Bose–Bose mixture on the breathing kagome lattice at filling 1/2 + 1/2

Each site of the infinite breathing kagome lattice (up and down triangles share corners) holds any number of bosons a and b, with n = n_a + n_b. A site has 2 up bonds and 2 down bonds.
H = −Σ_up K_ij − 3 Σ_down K_ij + Σ u_i, with K_ij = a_i†a_j + ½b_i†b_j + h.c. and u = 6n_a(n_a − 1) + 6n_b(n_b − 1) + 9n_a n_b.
Bound e, the lowest energy per site at mean density ⟨n_a⟩ = 1/2 and ⟨n_b⟩ = 1/2.

Bounds and percentage ranges are rounded outwards (lower ends down, upper ends up). Gaps and other percentages come from the printed numbers.

Anderson's bound writes H as a sum of overlapping cluster Hamiltonians h, each at least its lowest level. A chemical potential handles the density: replacing u by v = u + 1.39n_a − 1.39n_b shifts e by 0. Each h conserves N = Σ n, so small N can be diagonalized (levels at or near the minimum are rounded down, to certified floors). For the tail of large N, h is bounded by a sum of one-site floors, since K_ij ≤ κ_i + κ_j with κ = n_a + ½n_b, and minimizing over the composition gives u ≥ (21/4)n² − 6n. Of the coefficients of n_a and n_b, the lower is used for n.
An up bond has h = −K₁₂ + (1/8)(v₁ + v₂). On |a, b⟩, |ab, 0⟩ (symmetrized) it is [0, −3/2; −3/2, 9/8]. For N = 0…4 the lowest levels, with their (N_a, N_b), are 0, −0.826 (1, 0), −1.0396 (1, 1), −0.695 (2, 1), 0.28 (2, 2). For whole n the floor is 0.65625n² − 1.57625n ≥ 2n − 4.8225 on each end, so h ≥ 2N − 9.645, which is at least 0.355 from N = 5 on.
A down bond has 3 times the h of an up bond.
So e ≥ −1.0396 − 3.1188 ≥ −4.159.

For the star of bonds around a site, let h be 0.59u − 0.05n_a − 1.66n_b at the centre, plus the mean of 0.08u + 0.35n_a − 0.04n_b − K over its 2 up neighbours, plus the mean of 0.33u + 0.61n_a − 0.64n_b − 3K over its 2 down neighbours. For N = 0…8 the lowest levels, with their (N_a, N_b), are 0, −2.287 (0, 1), −3.235 (1, 1), −3.703 (2, 1), −3.914 (2, 2), −3.9406 (2, 3), −3.816 (3, 3), −3.514 (3, 4), −3.044 (4, 4), and none is below −2.403 from there to N = 13. For whole n the floor is 3.0975n² − 7.59n ≥ n − 5.4925 on the centre, 0.21n² − 0.565n ≥ n − 2.9 on each of 2 tips and 0.86625n² − 2.185n ≥ n − 2.905 on each of 2 tips, so h ≥ N − 17.1025, which is at least −3.1025 from N = 14 on. The stars add up to H with u replaced by u + 0.91n_a − 2.34n_b, so e ≥ 0.715 − 3.9406 ≥ −3.226.

Trial states bound e from above. The best Gutzwiller product of one-site states that was found has probabilities P(0), P(1), … ≈ 0.211, 0.593, 0.182, 0.014, <0.001, … with |⟨a⟩| = 0.66 and |⟨b⟩| = 0.62. From its unrounded amplitudes, on-site energy 2.303 and hopping −4.976 give e ≤ −2.673. Products of clusters of 2 sites, holding 1/6 of the up bonds and 1/3 of the down bonds, give −2.725. Those of 3 sites, holding all the down bonds, give −2.900.

In the table, a cluster's bonds first have equal weights within a class, each with its share of its ends. Then each u, n_a, n_b and bond gets its own weight. The chemical potential is optimized for every entry. Sectors up to the listed N are certified one by one, on symmetric states, which hold the lowest level by Perron–Frobenius. A star's rim is the bonds among its tips. Gaps from the reweighted bounds to −2.900 are relative to T = 5.02, the size of the hopping energy in the cluster product.
clusters | sites | N ≤ | states in the largest sector | e ≥ (equal) | e ≥ (reweighted) | gap | seconds
bonds | 2, 2 | 18 | 50 | −4.159 | −4.159 | 25% | 2
pairs of adjacent bonds of one class | 3, 3 | 8 | 117 | −3.593 | −3.564 | 13% | 0.8
triangles | 3, 3 | 8 | 42 | −3.560 | −3.560 | 13% | 0.3
stars | 5 | 13 | 19100 | −3.245 | −3.226 | 6.5% | 32
stars with their rims | 5 | 13 | 19100 | −3.284 | −3.217 | 6.3% | 40

Once averaged over the lattice's symmetries, a state has the same ⟨n⟩, ⟨u⟩ and ⟨K⟩ throughout each class, and reweighting exploits that. The optimum of the equally weighted stars with their rims has these uncertified averages:
part | averages | its best share of the class's u or K
α: 1 site of degree 4 | ⟨n⟩ = 0.99, ⟨u⟩ = 1.97 | 0.51
β: 2 sites of degree 2 | ⟨n⟩ = 1.00, ⟨u⟩ = 1.65 | 0.08
γ: 2 sites of degree 2 | ⟨n⟩ = 1.01, ⟨u⟩ = 1.95 | 0.41
2 up bonds α–β | ⟨K⟩ = 1.13 | 1.00
2 down bonds α–γ | ⟨K⟩ = 1.33 | 0.84
1 up bond β–β | ⟨K⟩ = 1.27 | <0.01
1 down bond γ–γ | ⟨K⟩ = 1.36 | 0.16
After reweighting, ⟨u⟩ = 1.98 on sites, ⟨K⟩ = 1.25 to 1.35 on up bonds and ⟨K⟩ = 1.32 on down bonds. Leaving the weights of n, of u or of the bonds unoptimized gives −3.247, −3.264 or −3.276. With all weights free, also making equivalent sites agree on every P(n) up to n = 4 gives −3.216. At the reweighted optimum (−3.217) the 5-site cluster has N = 5, and P(n) ≈ 0.192, 0.626, 0.174, 0.008, <0.001, … on a site of degree 4, against 0.199, 0.613, 0.177, 0.011, <0.001, … in the cluster product. Thus −3.216 ≤ e ≤ −2.900, and the Gutzwiller bound is too high by 4.5% to 11% of T.

With the hopping scaled by s, using reweighted triangles:
s | e ≥ | Gutzwiller e ≤
1/4 | −0.279 | 0.000
1/2 | −1.113 | −0.469
3/4 | −2.266 | −1.482
5/4 | −4.924 | −3.953
3/2 | −6.325 | −5.285
2 | −9.191 | −8.042
As e is concave in s, the true hopping energy at s = 1 is at least (−9.191 + 2.9)/1 = −6.291 and at most (−2.9 + 1.113)/0.5 = −3.574.